The best order of 8 unequal ions on a ring

8 classical particles move on a circle of radius 1: 3 of kind A (charge q = 1), 2 of kind B (charge q = 3) and 3 of kind C (charge q = 4). A pair at chord distance r adds qq′/r. Find the order in the ground state, and enclose its energy E₀.

Bounds, including the cost of other orders, are rounded outwards (lower ones down, upper ones up), and the closest rival's energy down and its slack up. Percentages come from the printed bounds.

Clusters first. Each pair is best off diametrically opposite, which gives AA 3 × 0.5, AB 6 × 1.5, AC 9 × 2, BB 1 × 4.5, BC 6 × 6, CC 3 × 8. So E₀ ≥ 93. The sum of a triple's three such pair energies has the minimum (certified as below) AAA 1.732 (×1), AAB 3.954 (×6), AAC 5.032 (×9), ABB 8.437 (×3), ABC 10.611 (×18), ACC 13.321 (×9), BBC 19.019 (×3), BCC 23.051 (×6), CCC 27.713 (×1). Each pair lies in 6 triples, and dividing the total by 6 gives E₀ ≥ 105.00. The 70 clusters of 4, divided by 15, give 114.61. The 56 clusters of 5, divided by 20, give 122.81.

In a fixed cyclic order a pair's angle θ stays between 0 and 2π, and with r = 2 sin(θ/2) its energy has a second derivative of at least (1/8)qq′. Under shifts δ with Σqδ = 0, the pairs' Taylor terms ½ × (1/8)qq′(δ − δ′)² add up to (21/16)Σqδ², as Σq = 21. So trial angles with net torques G (per radian) bound their whole order by E ≥ E_trial − Σ (4/21)G²/q. Take ABBCACAC at 0, 37.6, 89.5, 147.1, 190, 232.7, 275.4, 317.9 degrees. For each later particle, a row gives the distance, the pair energy and the torque on that particle, each calculated from the angles.
A₁ | 0.645, 4.65454, 6.836 | 1.408, 2.13064, 1.075 | 1.918, 2.08536, 0.308 | 1.992, 0.50191, −0.022 | 1.792, 2.2319, −0.553 | 1.346, 0.74293, −0.408 | 0.718, 5.5682, −7.234
B₂ | 0.875, 10.28368, 10.566 | 1.633, 7.34716, 2.596 | 1.942, 1.54459, 0.19 | 1.983, 6.05247, −0.401 | 1.751, 1.71338, −0.473 | 1.282, 9.36359, −5.609
B₃ | 0.964, 12.4545, 11.327 | 1.538, 1.95099, 0.811 | 1.898, 6.32327, 1.052 | 1.997, 1.50199, −0.039 | 1.824, 6.57808, −1.478
C₄ | 0.731, 5.46913, 6.96 | 1.359, 11.77438, 6.358 | 1.8, 2.22237, 0.538 | 1.994, 8.02585, 0.323
A₅ | 0.728, 5.49354, 7.027 | 1.356, 0.73729, 0.399 | 1.797, 2.22615, 0.544
C₆ | 0.728, 5.49354, 7.027 | 1.354, 11.819, 6.427
A₇ | 0.725, 5.51818, 7.095
particle | G | slack
A₁ | −0.002 | 7.6×10⁻⁷
B₂ | −0.033 | 6.9×10⁻⁵
B₃ | −0.032 | 6.5×10⁻⁵
C₄ | 0.052 | 0.00013
A₅ | −0.031 | 0.00018
C₆ | 0.029 | 4.0×10⁻⁵
A₇ | −0.051 | 0.00050
C₈ | 0.068 | 0.00022
The rows' pair energies sum to 17.91548 + 36.30487 + 28.80883 + 27.49173 + 8.45698 + 17.31254 + 5.51818. The minimum for ABBCACAC is therefore in [141.8074, 141.8087].

trial for ABBCACAC | lower | upper | gap/E₀
equal spacing | 130 | 144 | 9.9%
equilibrium rounded to 5° | 139.7 | 142.0 | 1.6%
equilibrium rounded to 1° | 141.722 | 141.816 | 0.066%
equilibrium rounded to 0.1° | 141.8074 | 141.8087 | 0.00092%
Measured from the final upper bound, the cluster bounds leave 34%, 26%, 19% and 13%.

The closest rival, ABCABCAC, taken at 0, 37.7, 95, 137.3, 175, 232.4, 275.2, 317.9, has the torques 0.008, 0.026, −0.014, −0.038, 0.049, 0.017, 0.01, −0.058, so it can't go below its energy less its slack, 141.8431 − 0.0007 = 141.8424. Certifying all 38 orders (up to rotation and reflection) at their equilibria, in interval arithmetic, took 0.04 s. The table has the lowest 14 and the highest two.
rank | order | spacings, each to the nearest degree | E, at least
1 | ABBCACAC | 38, 52, 58, 43, 43, 43, 43, 42 | 141.80851
2 | ABCABCAC | 38, 57, 42, 38, 57, 43, 43, 42 | 141.8430
3 | ABCACBAC | 38, 57, 43, 43, 57, 38, 42, 42 | 141.8461
4 | ABCBACAC | 38, 58, 58, 38, 42, 43, 43, 42 | 141.8473
5 | ABCACACB | 37, 57, 43, 43, 43, 43, 57, 37 | 141.8560
6 | ABACACBC | 37, 37, 42, 43, 43, 58, 58, 42 | 141.8677
7 | ABBACACC | 38, 51, 37, 42, 43, 43, 64, 42 | 141.8863
8 | ABACBACC | 37, 37, 42, 57, 38, 42, 63, 42 | 141.926
9 | ABACABCC | 37, 37, 42, 42, 38, 58, 64, 42 | 141.940
10 | ABABCACC | 37, 37, 37, 57, 43, 43, 64, 42 | 141.950
11 | AACACBBC | 25, 41, 43, 43, 58, 52, 58, 41 | 141.960
12 | ABABCCAC | 37, 37, 37, 58, 64, 43, 43, 42 | 141.961
13 | AACBACBC | 25, 41, 57, 38, 42, 58, 58, 41 | 141.999
14 | AACABCBC | 25, 41, 42, 38, 58, 58, 58, 41 | 142.012
37 | AAABBCCC | 24, 23, 35, 51, 58, 64, 64, 40 | 142.440
38 | AAABCCCB | 23, 23, 35, 57, 64, 64, 57, 35 | 142.540
The first equilibrium's energy is at most 141.80852. So 141.80851 ≤ E₀ ≤ 141.80852, and the ground state is ABBCACAC. Any inequivalent order costs at least 0.034 more, about 0.024% of E₀.